Building a superpotential for an algebraic well in two dimensions, one function at a time

In the continuum in two dimensions, H = −∇² + V(r) (ħ = 1, mass ½), with V(r) = −25/(1 + r)⁴. Bound the lowest level E with m = 0 by factorizing H. Errors are relative to the binding energy.

Bounds are rounded outwards (lower ones down, upper ones up). Errors come from the printed numbers, unless stated otherwise.

For m = 0 and any φ(r), let A = d/dr − 1/(2r) + φ. On reduced radial functions H = A†A + L, where L = V + φ′ + φ/r − φ², so E ≥ inf L (Barta), as A†A ≥ 0. If the solution of Au = 0 has a finite norm and energy, it gives the upper bound ⟨L⟩. Maximizing inf L is a convex problem. Of 27 candidate terms, each step adds the one that does best and can be rounded and proved in interval arithmetic, with near ties going to the shorter formula. A few of the others, picked by rank, are compared with it, using unrounded and uncertified optima. The tables give each step's bounds, L at a few radii, and the time to round and prove the lower bound. Errors are measured from the middle of the node count's interval.

1. Alone, r/√(0.04 + r²) leaves an error of 19%. Using a constant instead would make it 3.7 times as large, and using 1/(2 + r) instead would make it 5.0 times as large. With φ = 2.1r/√(0.04 + r²), L = 4.2/√(0.04 + r²) − 4.41r²/(0.04 + r²) − 2.1r²/(0.04 + r²)^(3/2) − 25/(1 + r)⁴ ≥ −4.41, tightest at r ≈ 0.40 and ∞. Here u = √r exp(−2.1√(0.04 + r²)).
2. Adding r e^(−0.25r²) removes 22% of the error. That gain would be 94% as large with r e^(−r), 11% with 1/(2 + r) and under 1% with 1/r. With φ = 2.02r/√(0.04 + r²) + 0.28r e^(−0.25r²), L = 4.04/√(0.04 + r²) − 4.0804r²/(0.04 + r²) − 2.02r²/(0.04 + r²)^(3/2) − 25/(1 + r)⁴ + 0.56e^(−0.25r²) − 0.14r²e^(−0.25r²) − 1.1312r²e^(−0.25r²)/√(0.04 + r²) − 0.0784r²e^(−0.5r²) ≥ −4.25, tightest at r ≈ 0, 0.42 and 1.8. Here u = √r exp(0.56e^(−0.25r²) − 2.02√(0.04 + r²)).
3. Adding r e^(−100r²) removes 43% of the error. That gain would be 94% as large with e^(−10r), 61% with r/(0.01 + r²) and under 1% with 1/r. With φ = 1.7r/√(0.04 + r²) + 0.58r e^(−0.25r²) + 2r e^(−100r²), φ′ = 8.5/(1 + 25r²)^(3/2) + 0.29(2 − r²)e^(−0.25r²) + (2 − 400r²)e^(−100r²) and L ≥ −4.01, tightest at r ≈ 0.31 and 1.7.
4. Adding r e^(−r) removes 72% of the error. That gain would be 99% as large with r/(1 + r²). With φ = 1.34r/√(0.04 + r²) − 0.08r e^(−0.25r²) + 1.75r e^(−100r²) + 2.24r e^(−r), φ′ = 6.7/(1 + 25r²)^(3/2) + 0.04(r² − 2)e^(−0.25r²) + (1.75 − 350r²)e^(−100r²) + 2.24(1 − r)e^(−r) and L ≥ −3.786, tightest at r ≈ 0, 0.15, 0.38 and 0.92.
5. Adding e^(−10r) removes 52% of the error. That gain would be 98% as large with a constant. With φ = 1.2r/√(0.04 + r²) − 0.2r e^(−0.25r²) + 0.58r e^(−100r²) + 25r e^(−r)/9 + 0.059e^(−10r), φ′ = 6/(1 + 25r²)^(3/2) + 0.1(r² − 2)e^(−0.25r²) + (0.58 − 116r²)e^(−100r²) + 25(1 − r)e^(−r)/9 − 0.59e^(−10r) and L ≥ −3.74, tightest at r ≈ 0.14, 0.31 and 0.87.

A validated node count gives −3.69821 < E < −3.69820.
step | lower | error | upper | error | L(0.03) | L(0.2) | L(0.46) | L(0.86) | L(2) | time
1 | −4.41 | 19% | −3.681 | 0.47% | −1.77 | −3.12 | −4.36 | −3.77 | −3.62 | 20 ms
2 | −4.25 | 15% | −3.673 | 0.68% | −1.99 | −3.00 | −4.23 | −4.00 | −4.20 | 40 ms
3 | −4.01 | 8.4% | −3.6968 | 0.038% | −1.20 | −3.88 | −3.82 | −3.57 | −3.94 | 60 ms
4 | −3.786 | 2.4% | −3.6968 | 0.038% | −2.169 | −3.701 | −3.774 | −3.778 | −3.173 | 0.1 s
5 | −3.74 | 1.1% | −3.6959 | 0.062% | −3.678 | −3.717 | −3.707 | −3.739 | −2.941 | 0.2 s

Refitting without one term multiplies the final unrounded error by 20 (r/√(0.04 + r²)), 1.3 (r e^(−0.25r²)), 1.8 (r e^(−100r²)), 7.3 (r e^(−r)) and 2.1 (e^(−10r)).